The scattering length of the finite-range potential 1 + 8r⁶ in the s wave, bounded by its Born series

In the continuum in three dimensions, H = −∇² + g v(r) (ħ = 1, mass ½), with v(r) = 1 + 8r⁶ for r < 1 and v = 0 beyond. At zero energy and ℓ = 0 the radial function R approaches 1 − a/r. How tightly do N Born terms confine a at g = −0.69 and g = 2.5, and what changes with ℓ = 1?

Bounds are rounded outwards (lower ones down, upper ones up), as is the limit on the eigenvalues x, but coefficients in formulas go to the nearest. Percentages, except shares of μ, come from the printed numbers.

Expand R = Σ(−g)ⁿfₙ from the free solution f₀ = 1. Later orders are bounded and solve −fₙ₊₁″ − 2fₙ₊₁′/r = v fₙ with fₙ₊₁′(1) = −fₙ₊₁(1). Then a = m₀g − m₁g² + m₂g³ − …, with mₙ = fₙ₊₁(1).

v f₀ = 1 + 8r⁶
f₁ = 3/2 − r²/6 − r⁸/9
m₀ = 11/9 ≈ 1.222222
v f₁ = 3/2 − r²/6 + 12r⁶ − 13r⁸/9 − 8r¹⁴/9
f₂ = 241/120 − r²/4 + r⁴/120 − r⁸/6 + 13r¹⁰/990 + r¹⁶/306
m₁ = 4534/2805 ≈ 1.616399
v f₂ = 241/120 − r²/4 + r⁴/120 + 241r⁶/15 − 13r⁸/6 + 79r¹⁰/990 − 4r¹⁴/3 + 1823r¹⁶/16830 + 4r²²/153
f₃ = 3229517/1211760 − 241r²/720 + r⁴/80 − r⁶/5040 − 241r⁸/1080 + 13r¹⁰/660 − 79r¹²/154440 + r¹⁶/204 − 1823r¹⁸/5755860 − r²⁴/22950
m₂ ≈ 2.143304
m₃ ≈ 2.842360, m₄ ≈ 3.769449

These are moments of a positive measure μ on the eigenvalues x of the Birman–Schwinger kernel K = √v (−∇²)⁻¹ √v, and a = ∫ g dμ/(1 + gx). Here Tr K = 3/2 = 1.5 and Tr K² = 53/30 ≈ 1.7667, which exceeds each x², so 0 < x < 1/0.75. For g > −0.75, Jensen's inequality for dμ shows that (11g/9)/(1 + 13602g/10285) is below a for repulsion and above it for attraction. For x dμ it gives a ≤ 11g/9 − (4534g²/2805)/(1 + 1.32597g). For (1 − 0.75x)dμ, whose mean is (m₁ − 0.75m₂)/(m₀ − 0.75m₁) ≈ 0.899068, it gives a ≥ 0.0304661g/(1 + 0.899068g) + 1.19176g/(1 + 4g/3). With m₀m₂ − m₁² ≈ 0.0068472, m₀m₃ − m₁m₂ ≈ 0.0095601 and m₁m₃ − m₂² ≈ 0.00063602, the two-point Gauss rule sharpens the first formula to (11g/9 + 0.0900802g²)/(1 + 1.39621g + 0.0928878g²). Decimals are shown rounded, while these formulas, the Born sums and the bounds use unrounded ones. The tables use such rules for N moments, fixing nodes at the ends of the range as needed (Radau, Lobatto), and gaps are relative to a as found by direct integration.

At g = −0.69 the sector has no bound state, since 0.69 < 0.75:
N | Born sum | lower | upper | gap
1 | −0.8433 | −10.55 | −0.84 | 98%
2 | −1.613 | −10.47 | −9.64 | 8.4%
3 | −2.317 | −10.34 | −9.888 | 4.6%
4 | −2.961 | −10.02 | −9.901774 | 1.2%
5 | −3.551 | −9.90266 | −9.9018455 | 0.0082%
Direct integration (uncertified) gives −9.9018468, so the four-term sum misses by 70% and the Gauss rule by 0.00074%.

At g = 2.5 the series diverges, its radius being below m₀/m₁ ≈ 0.7561:
N | Born sum | lower | upper | gap
1 | 3.056 | 0.7051 | 3.06 | 330%
2 | −7.047 | 0.7095 | 0.725 | 2.2%
3 | 26.44 | 0.7110 | 0.71428 | 0.46%
4 | −84.59 | 0.713567 | 0.71408 | 0.072%
5 | 283.5 | 0.7135705 | 0.71357906 | 0.0012%
Direct integration (uncertified) gives 0.71357843, so the upper bound has 98% of the slack at N = 4. The hard sphere's a ≤ 1 beats the upper bound up to N = 1.

With ℓ = 1, R approaches r − a/r², R/r = Σ(−g)ⁿfₙ, f₀ = 1 and −fₙ₊₁″ − 4fₙ₊₁′/r = v fₙ with fₙ₊₁′(1) = −3fₙ₊₁(1):
v f₀ = 1 + 8r⁶
f₁ = 1/2 − r²/10 − r⁸/11
m₀ = 17/55 ≈ 0.3090909
v f₁ = 1/2 − r²/10 + 4r⁶ − 49r⁸/55 − 8r¹⁴/11
f₂ = 433/2200 − r²/20 + r⁴/280 − r⁸/22 + 49r¹⁰/7150 + r¹⁶/418
m₁ = 10858/95095 ≈ 0.1141806
v f₂ = 433/2200 − r²/20 + r⁴/280 + 433r⁶/275 − 49r⁸/110 + 1773r¹⁰/50050 − 4r¹⁴/11 + 7773r¹⁶/135850 + 4r²²/209
f₃ = 5088983/68468400 − 433r²/22000 + r⁴/560 − r⁶/15120 − 433r⁸/24200 + 49r¹⁰/14300 − 197r¹²/1001000 + r¹⁶/836 − 2591r¹⁸/17117100 − r²⁴/33858
m₂ ≈ 0.04271625
m₃ ≈ 0.01600318
Now Tr K = 1/2 = 0.5, so 0 < x < 1/2. For g > −2, 0.280511g/(1 + 0.356102g) + 0.0285798g/(1 + g/2) ≤ a ≤ 17g/55 − (10858g²/95095)/(1 + 0.374111g). At g = −0.69 that is −0.28671 ≤ a ≤ −0.2865495, around the integrated −0.286559136, a gap of 0.056% instead of 4.6%. The Gauss rule (17g/55 + 0.0144310g²)/(1 + 0.416096g + 0.0155095g²) gives a ≤ −0.286559099. Numerically, the largest x is 1/2.669 instead of 1/0.7541, and its share of μ 98% instead of 99.7%.